⁶⁴Ni in the p3/2–f5/2–p1/2–g9/2 shell model with a contact force

⁶⁴Ni is modelled as eight neutrons outside an inert ⁵⁶Ni core, in the finite basis of the orbits 1p3/2, 0f5/2, 1p1/2 and 0g9/2 at ε = 0, 0.8, 1.1 and 3.5 MeV. They interact only through the contact force −C b³ δ(r₁ − r₂), for oscillator orbitals of length b, with C = 80 MeV. Bound the ground-state energy E, the lowest of 24,426 levels.

Bounds are rounded outwards (lower ones down, upper ones up). Gaps come from the printed numbers, and each set of other percentages is rounded to sum to 100%, counting any unlisted rest.

Some diagonal elements of the interaction V, in MeV:
p3/2–p3/2, J = 0, 2: −2.88, −0.58
p3/2–f5/2, J = 1…4: 0, −0.19, 0, −0.63
p3/2–p1/2, J = 1, 2: 0, −1.15
f5/2–f5/2, J = 0, 2, 4: −2.92, −0.67, −0.28
f5/2–p1/2, J = 2, 3: −0.66, 0
p1/2–p1/2, J = 0: −1.44
Between J = 0 pairs in p3/2, f5/2, p1/2, g9/2, V ≈ [−2.88, −1.34, −2.04, −1.61; −1.34, −2.92, −0.95, −3.14; −2.04, −0.95, −1.44, −1.14; −1.61, −3.14, −1.14, −3.83].

Average over all determinants of (p3/2)⁴ (f5/2)⁴. Pair counts times means of the unrounded V are 6·(−0.960) for p3/2–p3/2, 16·(−0.274) for p3/2–f5/2 and 6·(−0.584) for f5/2–f5/2. With Σε = 3.2, this centroid gives E ≤ −10.44.

H is the sum over 28 pairs of V + (ε₁ + ε₂)/7, whose lowest eigenvalues are at least −7.755 (J = 0⁺), −2.381 (J = 0⁺), −2.320 (J = 2⁺) and −0.998 (J = 2⁺). So E ≥ 28·(−7.755) ≥ −217.14. By Yang's bound one pair state holds at most 8·16/(2·22) = 32/11 pairs, so filling the multiplets gives E ≥ (32/11)·(−7.755) + (32/11)·(−2.381) + (160/11)·(−2.320) + (84/11)·(−0.998) ≥ −70.86.

Minimizing ⟨H⟩ over two-body density matrices that obey necessary conditions gives a lower bound. Coupled to good angular momentum, the matrix has 65 entries. D, Q and G require ⟨O†O⟩ ≥ 0 for O = aa, a†a† and a†a, and T1 and T2 require ⟨O†O + OO†⟩ ≥ 0 for a†a†a† and a†a†a, in blocks labelled by the rank and parity of O. Where a row's optimum clearly violates a block not yet imposed, one is named.
conditions | blocks, largest size | E ≥ | gap | violated eigenvalue | time
D | 13, 6 | −217.126 | 1705% | G(1⁺): −2.8 | 20 ms
DQ | 26, 6 | −217.126 | 1705% | G(1⁺): −2.8 | 50 ms
DG | 29, 9 | −22.304 | 3.6% | Q(0⁺): −0.17 | 60 ms
DQG | 42, 9 | −22.278 | 3.4% | T2(3/2⁻): −0.079 | 70 ms
+T1 | 63, 16 | −22.275 | 3.3% | T2(3/2⁻): −0.061 | 0.2 s
+T2 | 88, 50 | −21.933 | 0.35% | – | 1 s
From above, Hartree–Fock (80 ms) gives −13.910, seniority 0 (20 states, 10 ms) gives −21.869 and diagonalization in the better parity sector (12,240 states, 0.4 s) gives −21.893. So −21.933 ≤ E ≤ −21.893 MeV, with the lower bound from the +T2 row, whose own certificate isn't printed. Gaps to that upper bound are shares of 11.453 MeV, the trial state's gain below the centroid.

In the trial state, the DQG certificate's squares make up its gap of 0.385 MeV (D 63%, G 32%, Q 5%). Of its 16 G blocks, these matter most. Listed, from unrounded values, are the lowest eigenvalue at the DQ optimum, the MeV lost if the block is dropped, its squares' value in the trial state, and the main transitions in its leading square.
block | eigenvalue | loss | value | transitions
(1⁺) | −2.83 | 10 | 0.01 | 77% g9/2→g9/2, 18% p3/2→p3/2
(3⁺) | −2.83 | 1.8 | 0.01 | 95% g9/2→g9/2
(3⁻) | −2.16 | 0.061 | 0.03 | 58% g9/2→p3/2, 26% g9/2→f5/2, 9% p3/2→g9/2
(2⁻) | −2.02 | 0.055 | 0.02 | 79% g9/2→f5/2, 21% f5/2→g9/2
(5⁻) | −2.16 | 0.032 | 0.01 | 65% g9/2→f5/2, 16% g9/2→p3/2, 16% f5/2→g9/2
(4⁻) | −2.16 | 0.029 | 0.03 | 39% g9/2→p1/2, 33% g9/2→f5/2, 11% g9/2→p3/2
(2⁺) | −2.72 | 0.0082 | 0.01 | 41% p1/2→p3/2, 23% p3/2→p1/2, 17% f5/2→p1/2

The orbits' occupations (uncertified), and the number of pairs in the fullest J = 0 state, with I the total spin:
optimum | p3/2 | f5/2 | p1/2 | g9/2 | pairs | ⟨I²⟩
DQ | 1.89 | 2.47 | 0.87 | 2.78 | 28.00 | −588.1
DQG | 2.84 | 2.78 | 1.13 | 1.25 | 2.43 | 0.0
+T1 | 2.84 | 2.78 | 1.13 | 1.24 | 2.43 | 0.0
+T2 | 2.80 | 2.80 | 1.11 | 1.29 | 2.46 | 0.1
Hartree–Fock | 3.99 | 2.04 | 1.96 | 0 | 1.00 | 5.2
seniority 0 | 2.79 | 2.79 | 1.10 | 1.32 | 2.48 | 0
diagonalization | 2.79 | 2.80 | 1.11 | 1.30 | 2.47 | 0

The lowest level of each of these spins, with the same H, has these two lower bounds and upper bound:
I | DQG | +T2 | E ≤
0 | −22.28 | −21.93 | −21.89
2 | −22.07 | −21.67 | −16.66
4 | −21.55 | −20.94 | −15.54
6 | −20.69 | −19.65 | −13.60
8 | −19.47 | −17.70 | −12.04
10 | −17.79 | −15.02 | −8.95
Above the I = 0 level, I = 2 lies at 0.22 to 5.27, I = 4 lies at 0.95 to 6.39 and I = 6 lies at 2.24 to 8.33 MeV, and I = 8 and 10 lie above it too.